Sums of squares for a spin-½ chain with XIZ and YY terms

Each site n ∈ ℤ has a spin ½, with Pauli matrices Xₙ, Yₙ, Zₙ, and

H = Σₙ [XₙZₙ₊₂ + 0.75 YₙYₙ₊₁].

Bound the ground-state energy per site, e, by writing H as a constant plus squares.

Bounds are rounded outwards (lower ones down, upper ones up), but values after ≈ are rounded to the nearest. Gaps come from the printed numbers.

Term by term, e ≥ −1.75. Anticommuting terms do better, with a term shared among its translates where that helps: (0.5X₁Z₃ + 0.75Y₂Y₃ + 0.5X₃Z₅)² = 1.0625, so e ≥ −√1.0625 ≥ −1.031.

A square A†A has a nonnegative mean, and a Pauli string's lies in [−1, 1]. Write ≃ for equality once summed over translates.
A = 8 + 3Y₂Y₃ + 3Y₃Y₄ + 4X₁Z₃ + 4X₃Z₅ has A†A = 114 + 48Y₂Y₃ + 48Y₃Y₄ + 64X₁Z₃ + 18Y₂Y₄ + 64X₃Z₅ ≃ 114 + 96Y₁Y₂ + 128X₁Z₃ + 18Y₁Y₃.
B = 3 + Y₂Y₃ − 2Y₁Y₃ + X₃Z₅ has B†B = 15 − 4Y₁Y₂ + 6Y₂Y₃ − 12Y₁Y₃ + 6X₃Z₅ ≃ 15 + 2Y₁Y₂ + 6X₁Z₃ − 12Y₁Y₃.
The summand of H is then ≃ (1/137) A†A + (3/274) B†B − 273/274 + (15/548) Y₁Y₂, so e ≥ −273/274 − 15/548 = −561/548 ≈ −1.0237.

Matrix-product states of bond dimension χ give e ≤ −0.74999 (χ = 2), −0.878 (χ = 4), −0.923 (χ = 8), −0.925 (χ = 16) and −0.926 (χ = 32). From its unrounded means, the best has ⟨A†A⟩ = 10.4 and ⟨B†B⟩ = 1.4. With their weights these contribute 0.076 + 0.015 = 0.091 to its excess of about 0.098 over −561/548, and the leftover strings the rest. The best product state found has −0.750, which puts the correlation energy at about 0.176. Gaps to −0.926 below are fractions of that.

A semidefinite program finds the best squares built from all strings, of limited length, in a window of sites, with leftover terms of H bounded by their size:

most factors | most sites spanned | window | strings | e ≥ | gap | time
1 | 1 | 4 | 13 | −1.75 | 468% | 0.02 s
1 | 1 | 12 | 37 | −1.75 | 468% | 0.02 s
2 | 2 | 4 | 40 | −1.25001 | 184% | 0.02 s
2 | 2 | 10 | 112 | −1.066 | 80% | 0.05 s
2 | 3 | 6 | 100 | −0.995 | 39% | 0.05 s
3 | 3 | 4 | 112 | −1.25001 | 184% | 0.03 s
3 | 3 | 6 | 208 | −0.971 | 26% | 0.1 s
2 | 3 | 10 | 184 | −0.982 | 32% | 0.1 s
3 | 3 | 8 | 304 | −0.968 | 24% | 0.2 s
3 | 3 | 12 | 496 | −0.952 | 15% | 1 s
3 | 4 | 6 | 397 | −0.964 | 22% | 0.3 s
4 | 4 | 6 | 640 | −0.964 | 22% | 1 s
4 | 4 | 8 | 1024 | −0.964 | 22% | 9 s

So −0.952 ≤ e ≤ −0.926. The lower bound comes from the row (3, 3, 12), by a separate certificate that is not printed.

uncertified mean | best row's optimum | trial state
XₙZₙ₊₂ | −0.423 | −0.359
YₙYₙ₊₁ | −0.706 | −0.756
YₙYₙ₊₂ | 0.785 | 0.831